Casimir bounds for Mn₁₅ as a triangle between two hexagons

All 15 sites are Mn³⁺ (s = 2). H = Σ J Sᵢ·Sⱼ over 24 bonds (model values, cm⁻¹):
J = 20 on the path 1–2–…–6, the path 7–8–…–12, 1–3, 1–5, 1–6, 3–5, 7–9, 7–11, 7–12, 9–11
J = 4 on 2–13, 4–14, 6–15, 8–13, 10–14, 12–15
Bound E₀, the lowest of its 3.1×10¹⁰ energies, by splitting H into solvable pieces.

Bounds are rounded outwards (lower ones down, upper ones up). Gaps, the slack and its shares come from the printed numbers.

If H is a sum of pieces, E₀ is at least the sum of their lowest eigenvalues. S(A) sums the spins on the sites A, so S(A)² = Σ s(s+1) + 2Σ Sᵢ·Sⱼ. Two such spins of sizes a and b, coupled to c (written a ⊗ b → c), have S(A)·S(B) = [c(c+1) − a(a+1) − b(b+1)]/2. Images are under the 12 symmetries generated by (2 6)(3 5)(8 12)(9 11)(13 15), (1 3)(4 6)(7 9)(10 12)(14 15) and (1 7)(2 8)(3 9)(4 10)(5 11)(6 12).

Minimizing each bond, E₀ ≥ −18×20×2×(2 + 1) − 6×4×2×(2 + 1) = −2304. That would need S₁·S(2,3,5,6) = −4×6 = −24, below its minimum −18.

A star is a site with some of its neighbours. A linear program shares the couplings among stars:
  10 S₁·S(2,3,5,6) ≥ −10×2×(8 + 1) = −180 [6 images]
  4 S₂·S(1,3,13) ≥ −4×2×(6 + 1) = −56 [6 images]
  6 S₁·S(2,6) ≥ −6×2×(4 + 1) = −60; likewise S₃·S(2,4), S₅·S(4,6), S₇·S(8,12), S₉·S(8,10) and S₁₁·S(10,12)
Pairs in several pieces get their full J: 10 + 6 + 4 = 20 on 1–2; 2×10 = 20 on 1–3 (and pairs equivalent by symmetry). So E₀ ≥ −6×180 − 6×56 − 6×60 = −1776. No weights do better: ⟨Sᵢ·Sⱼ⟩ = −5 on 1–2, 1–6, 2–3, 3–4, 4–5, 5–6, 7–8, 7–12, 8–9, 9–10, 10–11, 11–12; −4 on 1–3, 1–5, 2–13, 3–5, 4–14, 6–15, 7–9, 7–11, 8–13, 9–11, 10–14, 12–15 obeys all such inequalities at this energy. But it makes S(1,2,3)² = 18 + 2×(−2×5 − 4) = −10, below its minimum 0.

Adding triangles:
  10 S(1,2,3)² ≥ 0; likewise S(1,5,6)², S(3,4,5)², S(7,8,9)², S(7,11,12)² and S(9,10,11)²
  4 S₁₃·S(2,8) ≥ −4×2×(4 + 1) = −40; likewise S₁₄·S(4,10) and S₁₅·S(6,12)
Subtract the squares' s(s+1) terms, 180×6 = 1080. So E₀ ≥ −3×40 − 1080 = −1200. Bicliques such as S(1,3)·S(2,5) gain nothing.

S(A)², S(B)² and S(A)·S(B) commute, so mixed pieces are solvable too, bonded or not:
  9.1 S₁·S(2,3,5,6) + 2.25 S(2,3,5,6)² is least at 2 ⊗ 4 → 2: 9.1×(−10) + 2.25×20 = −46 [6 images]
  −4.5 S(1,2)·S(4,5) + 1.8 S(1,2)² + 1.8 S(4,5)² is least at 4 ⊗ 4 → 8: −4.5×16 + 1.8×20 + 1.8×20 = 0 [6 images]
  1.6 S₂·S(1,3,13) + 0.3 S(1,3,13)² is least at 2 ⊗ 5 → 3: 1.6×(−12) + 0.3×30 = −10.2 [6 images]
  −0.6 S₁₃·S(1,2,3) + 0.6 S(1,2,3)² is least at 2 ⊗ 1 → 3: −0.6×2 + 0.6×2 = 0 [6 images]
  3 S₁₃·S(2,8) ≥ −3×2×(4 + 1) = −30; likewise S₁₄·S(4,10) and S₁₅·S(6,12)
Pairs in several pieces get their full J: 9.1 + 4.5 + 3.6 + 1.6 + 1.2 = 20 on 1–2; 2×9.1 + 4.5 + 1.2 + 0.6 − 4.5 = 20 on 1–3; 2×4.5 − 2×4.5 = 0 on 1–4; 0.6 − 0.6 = 0 on 1–13; 4.5 − 4.5 = 0 on 2–4; 3 + 1.6 − 0.6 = 4 on 2–13 (and pairs equivalent by symmetry). Subtract the squares' s(s+1) terms, 113.4×6 = 680.4. So E₀ ≥ −6×46 − 6×10.2 − 3×30 − 680.4 = −1107.6.

Any state's mean energy bounds E₀ from above. A collinear state with 2, 4, 6, 8, 10, 12 down frustrates 1–3, 1–5, 3–5, 7–9, 7–11, 9–11 and gives −12×80 − 6×16 + 6×80 = −576. In a coupled state Sᵢ acts as gᵢS(A) (projection theorem), with g = 1 at first. Joining A to B adds the energy K times the product S(A)·S(B), where K = Σ J gᵢgⱼ over the bonds between them:
  Align S(2,5) to 4: g = 1/2.
  Align S(3,6) to 4: g = 1/2.
  Align S(8,11) to 4: g = 1/2.
  Align S(9,12) to 4: g = 1/2.
  Align S(13,15) to 4: g = 1/2.
  S(2,5) with S(3,6), 4 ⊗ 4 → 4: product (20 − 20 − 20)/2 = −10, K = 3×20×(1/2)×(1/2) = 15, energy −150; g scales by 1/2 and 1/2.
  S₁ with S(2,3,5,6), 2 ⊗ 4 → 2: product (6 − 6 − 20)/2 = −10, K = 4×20×(1/4) = 20, energy −200; g scales by (6 − 10)/6 = −2/3 and 5/3.
  S(1,2,3,5,6) with S₁₄, 2 ⊗ 2 → 4: product (20 − 6 − 6)/2 = 4, K = 0, energy 0; g scales by 1/2 and 1/2.
  S(8,11) with S(9,12), 4 ⊗ 4 → 4: product (20 − 20 − 20)/2 = −10, K = 3×20×(1/2)×(1/2) = 15, energy −150; g scales by 1/2 and 1/2.
  S₇ with S(8,9,11,12), 2 ⊗ 4 → 2: product (6 − 6 − 20)/2 = −10, K = 4×20×(1/4) = 20, energy −200; g scales by (6 − 10)/6 = −2/3 and 5/3.
  S(1,2,3,5,6,14) with S₄, 4 ⊗ 2 → 2: product (6 − 20 − 6)/2 = −10, K = 2×20×(5/24) + 4×(1/2) = 31/3, energy −310/3; g scales by (20 − 10)/6 = 5/3 and −2/3.
  S(1…6,14) with S(7,8,9,11,12), 2 ⊗ 2 → 4: product (20 − 6 − 6)/2 = 4, K = 0, energy 0; g scales by 1/2 and 1/2.
  S(1…9,11,12,14) with S₁₀, 4 ⊗ 2 → 2: product (6 − 20 − 6)/2 = −10, K = 2×20×(5/24) + 4×(5/12) = 10, energy −100; g scales by (20 − 10)/6 = 5/3 and −2/3.
  S(1…12,14) with S(13,15), 2 ⊗ 4 → 2: product (6 − 6 − 20)/2 = −10, K = 2×4×(125/432)×(1/2) + 2×4×(25/72)×(1/2) = 275/108, energy −1375/54.
So E₀ ≤ −2×150 − 2×200 − 310/3 − 100 − 1375/54 = −50155/54, with S = 2.

method | certified E₀ | relative gap to −1000.8
24 bonds | ≥ −2304.0 | 130%
+ 93 stars | ≥ −1776.0 | 77%
+ 8 triangles | ≥ −1200.0 | 20%
+ 6 bicliques | ≥ −1200.0 | 20%
27 pieces as above | ≥ −1107.6 | 11%
best mixed pieces found on pairs, ≤ 6 connected sites, stars or bicliques (<0.1 s) | ≥ −1107.3 | 11%
SDP, ⟨O†O⟩ ≥ 0 for O linear in the spins (15 moments, <0.1 s) | ≥ −1224.1 | 22%
SDP, O quadratic (547 moments, 0.8 s) | ≥ −1036.3 | 3.5%
collinear | ≤ −576.0 | 42%
coupled | ≤ −928.7 | 7.2%
matrix-product state (80 multiplets kept, S = 0, 6 s) | ≤ −1000.8 | 0

Uncertified ⟨Sᵢ·Sⱼ⟩, averaged over images, in the matrix-product state (coupled state in brackets): −2.72 (−2.36) on 1–2, −2.04 (−2.50) on 1–3, −4.26 (−2.59) on 2–13. The last split's slack, −1000.8 + 1107.6 = 106.8, divides among its pieces by how far their means in that state (from unrounded correlations) exceed their minima:
piece | mean | minimum | share with images
−4.5 S(1,2)·S(4,5) + 1.8 S(1,2)² + 1.8 S(4,5)² | 9.4 | 0 | 53%
9.1 S₁·S(2,3,5,6) + 2.25 S(2,3,5,6)² | −43.0 | −46 | 17%
−0.6 S₁₃·S(1,2,3) + 0.6 S(1,2,3)² | 2.24 | 0 | 13%
3 S₁₃·S(2,8) | −25.6 | −30 | 12%
1.6 S₂·S(1,3,13) + 0.3 S(1,3,13)² | −9.23 | −10.2 | 5%